A Delsarte–Yudin test of the axes through a cyclic code of length 21 and dimension 10 over GF(2) as a ground state of 1/r on ℝP²⁰

N = 512 undirected axes in ℝ²¹ act as classical particles. Two at an angle θ have the distance r = sin θ. The energy E sums 1/r over all 130816 pairs, and E₀ is its minimum. The candidate is the axes through the sequences of length 21 over GF(2) that obey the linear recurrence with characteristic polynomial z¹⁰ + z⁸ + z⁶ + z⁴ + z³ + 1, with each symbol replaced by ±1 and the whole vector normalized.

Bounds are rounded outwards (lower ones down, upper ones up). Unlike other decimals, differences from a bound (also as percentages) use its printed value.

Words that differ in w places have the inner product 1 − (2/21)w. The code is linear, and listing it gives each word's partners as 21 at w = 5, 210 at w = 8, 280 at w = 9, 280 at w = 12, 210 at w = 13, 21 at w = 16, 1 at w = 21. Opposite points share an axis, so the counts at ± each inner product are added and halved.

With t = cos²θ, a pair has f(t) = 1/(1 − t)^(1/2). The zonal polynomials of ℝP²⁰ are P₁ = (21t − 1)/20, P₂ = (575t² − 138t + 3)/440, P₃ = (1305t³ − 675t² + 75t − 1)/704, P₄ = (267003t⁴ − 226548t³ + 54810t² − 3780t + 35)/91520, P₅ = (365893t⁵ − 445005t⁴ + 178002t³ − 26970t² + 1305t − 9)/73216, … Decimals are calculated from unrounded values, and then rounded.
t | partners n | f | P₁ | P₂ | P₃ | P₄ | P₅
1/49 | 280 | 1.010363 | −1/35 | 127/132055 | 479/1294139 | −0.00023158 | 0.00010704
25/441 | 210 | 1.0296097 | 1/105 | −0.0067620 | 0.0018753 | −0.00045519 | 8.6779×10⁻⁵
121/441 | 21 | 1.1739357 | 5/21 | 40955/2139291 | −0.0060819 | −0.00046112 | 0.00057886
So E/N = ½ Σ n f = 261.88616. The candidate's structure factors S_k = 1 + Σ n P_k are S₁ = 0, S₂ = 25600/101871, S₃ = 621568/453789, S₄ = 0.82988, S₅ = 1.0604, so it's a 1-design. Any configuration's S_k are sums of squares, and for h = Σ c_k P_k,
2E/N = 512c₀ − h(1) + Σ n (f − h) + Σ_(k≥1) c_k S_k.
A bound needs h ≤ f and c₁, c₂, … ≥ 0.

Interpolating f at its own 1/49, 1/49, 25/441, 25/441, 121/441, 121/441 gives Newton coefficients 1.010363, 0.5157061, 0.40743238, 0.35879645, 0.4196361, 0.51027126, and h = 1.02665 + 0.59003557 P₁ + 0.49069378 P₂ + 0.41469871 P₃ + 0.28160031 P₄ + 0.10210641 P₅. It proves E₀/N ≥ 261.3695, and misses the candidate by (c₂S₂ + c₃S₃ + c₄S₄ + c₅S₅)/2 ≈ 0.517.

In an ideal 2-design, the 511 partners would have Σt = 491/21, Σt² = 351/161. Radau quadrature puts them at 0 and the root of 11293t − 1053, that is at 0, 0.0932, with weights 260.25, 250.75. Let h touch f nearby. The divided differences of f at 0, 1/10, 1/10 are
order 0: 1, 1.0540926, 1.0540926
order 1: 0.54092553, 0.58560697
order 2: 0.4468144
Newton's products expand as
t = 1/21 + (20/21) P₁
t(t − 1/10) = 1/690 + (2/15) P₁ + (88/115) P₂
So h = 1.0264059 + 0.57474243 P₁ + 0.34191015 P₂. The slack f − h = t(t − 1/10)² f⁽³⁾(ξ)/6 is nonnegative, like every derivative of f. Hence E₀/N ≥ (512c₀ − h(1))/2 ≈ (512 × 1.0264059 − 1.9430585)/2, and
261.7883 ≤ E₀/N ≤ 261.8862.

These bounds differ by 0.0979, which is 23% of the 0.424 saved over random positions. Of the slack, 7.1% comes from t = 1/49, 4.5% from t = 25/441, 44.5% from t = 121/441 and 43.9% from S₂.

Lower degrees give 261.55 (degree 1, contacts at 0.046).